Three-index conditions on a few orbitals: phosphorus trifluoride (PF₃) with P–F1 at 2.7 Å, (6e, 6o)

The model geometry is C3v, with these bond lengths in Å: each P–F 1.60. Angle: F1–P–F2 97°. From there P–F1 is set to 2.7 Å, the pieces moving rigidly. H is the Coulomb Hamiltonian of 6 electrons in the 6 natural orbitals of a ¹A′ CASSCF/def2-SVP solution, with 18 inner orbitals (12 a′, 6 a″) kept full. This finite model is defined by its integrals in double precision, and its lower bounds say nothing about the continuum.

Orbitals (Cs labels; main atomic weights; outer means beyond the valence shells):
1 (a′): σ(P–F2, P–F3); F2/F3 2p 70%, P 3p 23%
2 (a″): σ(P–F2, P–F3); F2/F3 2p 78%, P 3p 14%
3 (a′): σ(P–F1); F1 2p 62%, P 3p 35%
4 (a′): σ*(P–F1); P 3p 56%, F1 2p 37%
5 (a′): σ*(P–F2, P–F3); P 3p 43%, F2/F3 2p 17%, non-valence 22%
6 (a″): partly outer

The determinant Φ with occupations |222000⟩ lies at −638.5511 hartree. E is H's lowest singlet eigenvalue, in millihartree (mEh) from there, and −E will be called the correlation energy. On which orbitals must T1 and T2′ be imposed to mend the DQG lower bound?

Energy bounds are rounded outwards (lower ones down, upper ones up). The gaps and percentages that follow come from the printed numbers.

⟨H⟩ is linear in the one- and two-electron density matrices (the moments), so its minimum under conditions that every state obeys is a lower bound, here certified in interval arithmetic. The minimizing moments are called the optimum. With annihilators a, occupations n = a†a and their total N, ⟨B†B⟩ ≥ 0 for any linear combination B of monomials aa (D), a†a† (Q) or a†a (G). For aaa (T1) or a†aa (T2), the three-electron terms cancel in ⟨B†B + BB†⟩ ≥ 0. T2′ is ⟨B†B + CC†⟩ ≥ 0, where C is of type a†aa and B adds single annihilators to it. The moments are spin-invariant, and obey the sum rules ⟨X(N − 6)⟩ = ⟨XS_z⟩ = 0 for X = 1 or a†a.

Full CI (95 ¹A′ functions) gives a state Ψ with the leading weights |222000⟩ 0.797, |220200⟩ 0.186, |112011⟩ 0.0066, |202020⟩ 0.0023, |022020⟩ 0.0023, |202002⟩ 0.0015 and occupations 1.983, 1.982, 1.622, 0.379, 0.020, 0.015. Ψ proves E ≤ −148.4949 and is numerically exact, so a lower bound's gap to that is its own slack. DQG gives E ≥ −148.997 in 0.08 s, a gap of 0.5021 mEh, or 0.34% of the correlation energy.

Restricted to k orbitals, T1 and T2′ are matrices with one row for each operator, or k(2k² − k + 1) spin-adapted rows. The DQG optimum, with (uncertified) occupations 1.983, 1.982, 1.621, 0.379, 0.020, 0.015, violates them by over 10⁻⁵ on 5 of the 15 pairs, 19 of the 20 triples and 15 of the 15 quadruples of orbitals. An eigenvalue is the least value of a condition's mean square over B with coefficients of norm 1. Each line below adds the conditions on one of the most violated sets to DQG, or on all sets of a size at once, as separate matrices.
orbitals | rows | lowest eigenvalue | E ≥ | DQG gap closed
{1,2} | 14 | −0.00008 | −148.995 | 0.4%
{2,3} | 14 | −0.00005 | −148.997 | 0%
{1,3,4} | 48 | −0.00051 | −148.959 | 7.6%
{3,4,5} | 48 | −0.00040 | −148.957 | 8.0%
{1,2,4} | 48 | −0.00039 | −148.970 | 5.4%
{1,3,4,5} | 116 | −0.0015 | −148.825 | 34%
{1,3,4,6} | 116 | −0.00078 | −148.943 | 11%
{1,2,3,4} | 116 | −0.00076 | −148.924 | 15%
{1,2,5,6} | 116 | −0.00062 | −148.882 | 23%
all pairs | 210 | – | −148.995 | 0.4%
all triples | 960 | – | −148.889 | 22%
all quadruples | 1740 | – | −148.6563 | 68%

Now grow the best of those quadruples, 1 [σ(P–F2, P–F3)], 3 [σ(P–F1)], 4 [σ*(P–F1)] and 5 [σ*(P–F2, P–F3)], by adding each time the orbital that exposes the lowest eigenvalue. The DQG optimum violates T1 on the set. Take B₁ = a₃↑a₁↓a₁↑ and B₂ = a₄↓a₄↑a₃↑ (braces are anticommutators).
rounded mean of | Ψ | DQG
{B₁†, B₁} = n₁↑n₁↓n₃↑ + (1−n₁↑)(1−n₁↓)(1−n₃↑) = 1 − n₁↑ − n₁↓ − n₃↑ + n₁↑n₁↓ + n₁↑n₃↑ + n₁↓n₃↑ | 0.8015 | 0.8003
{B₂†, B₂} = n₃↑n₄↑n₄↓ + (1−n₃↑)(1−n₄↑)(1−n₄↓) | 0.0000 | 0.0000
{B₁†, B₂} = [n₃↑ + (1−n₃↑)]a†₁↑a†₁↓a₄↓a₄↑ = a†₁↑a†₁↓a₄↓a₄↑ | −0.0012 | −0.0182
For B = B₁ + 28B₂, the last column gives ⟨B†B + BB†⟩ = 0.8003 + 784×0.0000 − 56×0.0182 = −0.2189, against 0.7343 in Ψ.
The DQG optimum violates T2′ on the set. Take B₁ = a†₁↓a₅↑a₃↑ and B₂ = a†₃↓a₄↑a₃↑.
rounded mean of | Ψ | DQG
{B₁†, B₁} = (1−n₁↓)n₃↑n₅↑ + n₁↓(1−n₃↑)(1−n₅↑) = n₁↓ − n₁↓n₃↑ − n₁↓n₅↑ + n₃↑n₅↑ | 0.19066 | 0.19288
{B₂†, B₂} = n₃↑(1−n₃↓)n₄↑ + (1−n₃↑)n₃↓(1−n₄↑) | 0.00007 | 0.00005
{B₁†, B₂} = −[n₃↑ + (1−n₃↑)]a†₃↓a†₅↑a₄↑a₁↓ = −a†₃↓a†₅↑a₄↑a₁↓ | −0.00242 | −0.00811
In the last column the cross term's size exceeds the Cauchy–Schwarz limit √(0.19288×0.00005) = 0.00311. For B = B₁ + 16B₂, ⟨B†B + BB†⟩ = 0.19288 + 256×0.00005 − 32×0.00811 = −0.05384, against 0.13114 in Ψ. With 116 rows on {1,3,4,5} (0.2 s), E ≥ −148.825: 34% of the DQG gap is closed.

Adding orbital 2 or 6 would expose an eigenvalue of −0.00031 or −0.00032, so 6 [partly outer] is next. The previous optimum violates T1 on the enlarged set. Take B₁ = a₆↓a₆↑a₃↑ and B₂ = a₄↓a₄↑a₃↑.
rounded mean of | Ψ | optimum
{B₁†, B₁} = n₃↑n₆↑n₆↓ + (1−n₃↑)(1−n₆↑)(1−n₆↓) = 1 − n₃↑ − n₆↑ − n₆↓ + n₃↑n₆↑ + n₃↑n₆↓ + n₆↑n₆↓ | 0.189685 | 0.192178
{B₂†, B₂} = n₃↑n₄↑n₄↓ + (1−n₃↑)(1−n₄↑)(1−n₄↓) | 0.000004 | 0.000006
{B₁†, B₂} = [n₃↑ + (1−n₃↑)]a†₆↑a†₆↓a₄↓a₄↑ = a†₆↑a†₆↓a₄↓a₄↑ | 0.000142 | 0.002175
In the last column the cross term's size exceeds the Cauchy–Schwarz limit √(0.192178×0.000006) = 0.001074. For B = B₁ − 57B₂, ⟨B†B + BB†⟩ = 0.192178 + 3249×0.000006 − 114×0.002175 = −0.036278, against 0.186493 in Ψ.
The previous optimum violates T2′ on the enlarged set. Take B₁ = a†₅↓a₆↑a₄↑, B₂ = a†₆↓a₅↑a₄↑ and B₃ = a†₅↓a₆↑a₅↑.
rounded mean of | Ψ | optimum
{B₁†, B₁} = n₄↑(1−n₅↓)n₆↑ + (1−n₄↑)n₅↓(1−n₆↑) = n₅↓ − n₄↑n₅↓ + n₄↑n₆↑ − n₅↓n₆↑ | 0.005172 | 0.005530
{B₂†, B₂} = n₄↑n₅↑(1−n₆↓) + (1−n₄↑)(1−n₅↑)n₆↓ | 0.003636 | 0.004401
{B₃†, B₃} = n₅↑(1−n₅↓)n₆↑ + (1−n₅↑)n₅↓(1−n₆↑) | 0.000089 | 0.000083
{B₁†, B₂} = −[n₄↑ + (1−n₄↑)]a†₆↑a†₆↓a₅↓a₅↑ = −a†₆↑a†₆↓a₅↓a₅↑ | −0.004206 | −0.004848
{B₁†, B₃} = [(1−n₅↓)n₆↑ − n₅↓(1−n₆↑)]a†₄↑a₅↑ = −(n₅↓ − n₆↑)a†₄↑a₅↑ | 0.000378 | 0.000579
{B₂†, B₃} = [n₅↑ + (1−n₅↑)]a†₄↑a†₅↓a₆↓a₆↑ = a†₄↑a†₅↓a₆↓a₆↑ | −0.000285 | −0.000343
For B = B₁ + B₂ − B₃, the last column gives ⟨B†B + BB†⟩ = 0.005530 + 0.004401 + 0.000083 − 2×0.004848 − 2×0.000579 + 2×0.000343 = −0.000154, against 0.000299 in Ψ. With 230 rows on {1,3,4,5,6} (0.3 s), E ≥ −148.743: 51% of the DQG gap is closed.

Orbital 2 [σ(P–F2, P–F3)] comes last. The previous optimum violates T1 on the enlarged set. Take B₁ = a₅↑a₃↑a₁↑, B₂ = a₆↑a₃↑a₂↑ and B₃ = a₄↑a₃↑a₁↑.
rounded mean of | Ψ | optimum
{B₁†, B₁} = n₁↑n₃↑n₅↑ + (1−n₁↑)(1−n₃↑)(1−n₅↑) = 1 − n₁↑ − n₃↑ − n₅↑ + n₁↑n₃↑ + n₁↑n₅↑ + n₃↑n₅↑ | 0.00452 | 0.00439
{B₂†, B₂} = n₂↑n₃↑n₆↑ + (1−n₂↑)(1−n₃↑)(1−n₆↑) | 0.00357 | 0.00336
{B₃†, B₃} = n₁↑n₃↑n₄↑ + (1−n₁↑)(1−n₃↑)(1−n₄↑) | 0.00004 | 0.00002
{B₁†, B₂} = [n₃↑ + (1−n₃↑)]a†₁↑a†₅↑a₆↑a₂↑ = a†₁↑a†₅↑a₆↑a₂↑ | 0.00397 | 0.00381
{B₁†, B₃} = [n₁↑n₃↑ − (1−n₁↑)(1−n₃↑)]a†₅↑a₄↑ = −(1 − n₁↑ − n₃↑)a†₅↑a₄↑ | −0.00034 | −0.00024
{B₂†, B₃} = [n₃↑ + (1−n₃↑)]a†₂↑a†₆↑a₄↑a₁↑ = a†₂↑a†₆↑a₄↑a₁↑ | −0.00029 | −0.00053
For B = B₁ − B₂ − B₃, the last column gives ⟨B†B + BB†⟩ = 0.00439 + 0.00336 + 0.00002 − 2×0.00381 + 2×0.00024 − 2×0.00053 = −0.00043, against 0.00029 in Ψ.
The previous optimum violates T2′ on the enlarged set. Take B₁ = a†₆↓a₄↓a₄↑ and B₂ = a†₂↑a₄↑a₃↑.
rounded mean of | Ψ | optimum
{B₁†, B₁} = n₄↑n₄↓(1−n₆↓) + (1−n₄↑)(1−n₄↓)n₆↓ = n₆↓ + n₄↑n₄↓ − n₄↑n₆↓ − n₄↓n₆↓ | 0.19369 | 0.19451
{B₂†, B₂} = (1−n₂↑)n₃↑n₄↑ + n₂↑(1−n₃↑)(1−n₄↑) | 0.00009 | 0.00008
{B₁†, B₂} = −[n₄↑ + (1−n₄↑)]a†₂↑a†₄↓a₆↓a₃↑ = −a†₂↑a†₄↓a₆↓a₃↑ | 0.00196 | 0.00614
In the last column the cross term's size exceeds the Cauchy–Schwarz limit √(0.19451×0.00008) = 0.00394. For B = B₁ − 22B₂, ⟨B†B + BB†⟩ = 0.19451 + 484×0.00008 − 44×0.00614 = −0.03693, against 0.15101 in Ψ. With 402 rows on {1,2,3,4,5,6} (0.6 s), E ≥ −148.4971: 99.6% of the DQG gap is closed, and 0.0022 mEh (0.0015% of the correlation energy) is left.

Leaving one orbital out loses part of the full gain, from DQG to T1 and T2′ on all orbitals:
orbital | occupation in Ψ | E ≥ | share of the full gain lost
1 [σ(P–F2, P–F3)] | 1.983 | −148.827 | 66%
2 [σ(P–F2, P–F3)] | 1.982 | −148.743 | 49%
3 [σ(P–F1)] | 1.622 | −148.768 | 54%
4 [σ*(P–F1)] | 0.379 | −148.825 | 66%
5 [σ*(P–F2, P–F3)] | 0.020 | −148.843 | 69%
6 [partly outer] | 0.015 | −148.756 | 52%

So 5 of the 6 orbitals, with 57% of the rows, bring 51% of what all 6 gain.